32 + 3 unequal charges on the sphere S³ with the Gaussian core exp(−3r²)

35 classical particles lie on the unit sphere in ℝ⁴: 32 of kind A with charge q = 1 and 3 of kind B with charge q = 3. A pair at chord distance r has the energy qq′ times exp(−3r²). Enclose the lowest total energy E₀.

Bounds are rounded outwards (lower ones down, upper ones up). Unless stated otherwise, gaps come from the printed bounds.

With t = x·y = 1 − r²/2, two unit charges have f(t) = exp(6t − 6). The zonal polynomials of S³ are P₁ = t, P₂ = (4t² − 1)/3, P₃ = 2t³ − t, P₄ = (16t⁴ − 12t² + 1)/5, … By the addition theorem, Σ_ij z_i z_j P_k(t_ij) ≥ 0 for any weights z.

First take z = q. Then any h = Σ c_k P_k ≤ f with c₁, c₂, … ≥ 0 gives E₀ ≥ [1681c₀ − 59h(1)]/2, as Σq = 41 and Σq² = 59. That is the Delsarte–Yudin problem for M = 1681/59 ≈ 28.492 equal particles. If their low multipoles vanished, a particle's partners would have Σ t^j = M⟨t^j⟩ − 1, with the uniform average ⟨t^j⟩, that is −1, 6.1229, −1, 2.5614, −1, 1.2259, … The best h of degree m touches f at the nodes t of their Gauss or Radau rule, with weights w, and proves 29.5 Σ w f. The table uses the unrounded t and w.
m | t (w) | f(t) | lower bound
1 | −0.036 (27.49) | 0.001993 | 1.6
2 | −1 (5.29), 0.193 (22.2) | 6.144×10⁻⁶, 0.007909 | 5.1
3 | −0.535 (12.94), 0.407 (14.55) | 9.993×10⁻⁵, 0.02858 | 12.30
4 | −1 (1.73), −0.345 (14.15), 0.483 (11.61) | 6.144×10⁻⁶, 0.0003128, 0.04499 | 15.54
5 | −0.768 (5.19), −0.171 (12.54), 0.525 (9.77) | 2.467×10⁻⁵, 0.0008885, 0.05793 | 17.02

A single h touches f at the same t for all pairs, whatever their charges. Instead give pairs of the kinds a and b their own h_ab = c_ab + Σ G_k[a, b] P_k ≤ f. If the matrices G_k are positive semidefinite, each multipole term T_k = ½ Σ_ij q_i q_j G_k[a_i, a_j] P_k(t_ij) is nonnegative, and E is a constant plus Σ_pairs qq′(f − h_ab) + Σ T_k. A certificate of degree 4, checked in interval arithmetic, is
h_AA = 0.034406 + 0.1119 P₁ + 0.14391 P₂ + 0.12073 P₃ + 0.05432 P₄
h_AB = 0.029225 + 0.08579 P₁ + 0.10512 P₂ + 0.07635 P₃ + 0.0278 P₄
h_BB = 0.023488 + 0.06578 P₁ + 0.07679 P₂ + 0.04873 P₃ + 0.01423 P₄
The G_k pass an exact positivity test, with determinants 8.6×10⁻⁷, 6.3×10⁻⁷, 5.4×10⁻⁵, 1.3×10⁻⁷. The constant is qq′c_ab for each pair, less ½q² Σ_k G_k[a, a] for each particle:
E₀ ≥ 496 × 0.034406 + 288 × 0.029225 + 27 × 0.023488 − 16 × 0.43086 − 13.5 × 0.20553 = 16.447937.

Semidefinite programs give the best certificates. The middle columns are the dual optimum's nearest shell with at least 0.05 partners, as t (partners), and are uncertified.
degree | A around A | A around B | B around B | lower bound | seconds
1 | −0.019 (31) | −0.059 (32) | −0.099 (2) | 1.6 | 0.04
2 | 0.22 (25.09) | 0.159 (25.22) | 0.098 (2) | 5.2 | 0.07
4 | 0.538 (12.47) | 0.401 (14.47) | 0.296 (1.32) | 16.45 | 0.1
5 | 0.604 (9.44) | 0.409 (14.73) | 0.299 (0.96) | 18.477 | 0.1
7 | 0.611 (9.13) | 0.455 (10.56) | 0.358 (2) | 18.912 | 0.2
12 | 0.614 (8.95) | 0.45 (10.71) | 0.358 (2) | 18.932 | 0.4
20 | 0.614 (8.95) | 0.45 (10.72) | 0.358 (2) | 18.932 | 0.6

The best of 800 numerical descents has its nearest pairs in these ranges (up to four in a row).
pairs | t (partners) | energy of all such pairs
A around A | 0.67 to 0.46 (8.94), 0.34 to 0.28 (0.38), 0.21 to −0.13 (11.38), −0.19 to −0.3 (1.94) | 14.822
A around B | 0.47 to 0.46 (10), 0.01 to −0.003 (3), −0.16 (2), −0.26 to −0.3 (10) | 3.766
B around B | 0.35 (2) | 0.537
So 18.932 ≤ E₀ ≤ 19.125. Relative to the upper bound, the gap is 11% with a single h of degree 5, and with matrices 92% at degree 1, 73% at 2, 14% at 4, 3.4% at 5, 1.1% at 7, 1.0% at 12 and 1.0% at 20.

From unrounded values, the last gap comes from f − h on AA pairs (23%), T₇ (23%), T₆ (17%), T₅ (13%) and other terms, each no larger (24% in all). In the degree-20 certificate, the top eigenvectors of G₁, G₂, …, times the charges, weight a B 2.2, 2.03, 1.73, 1.24, 0.49, −0.75, −3.22 times as much as an A, against the charge ratio 3.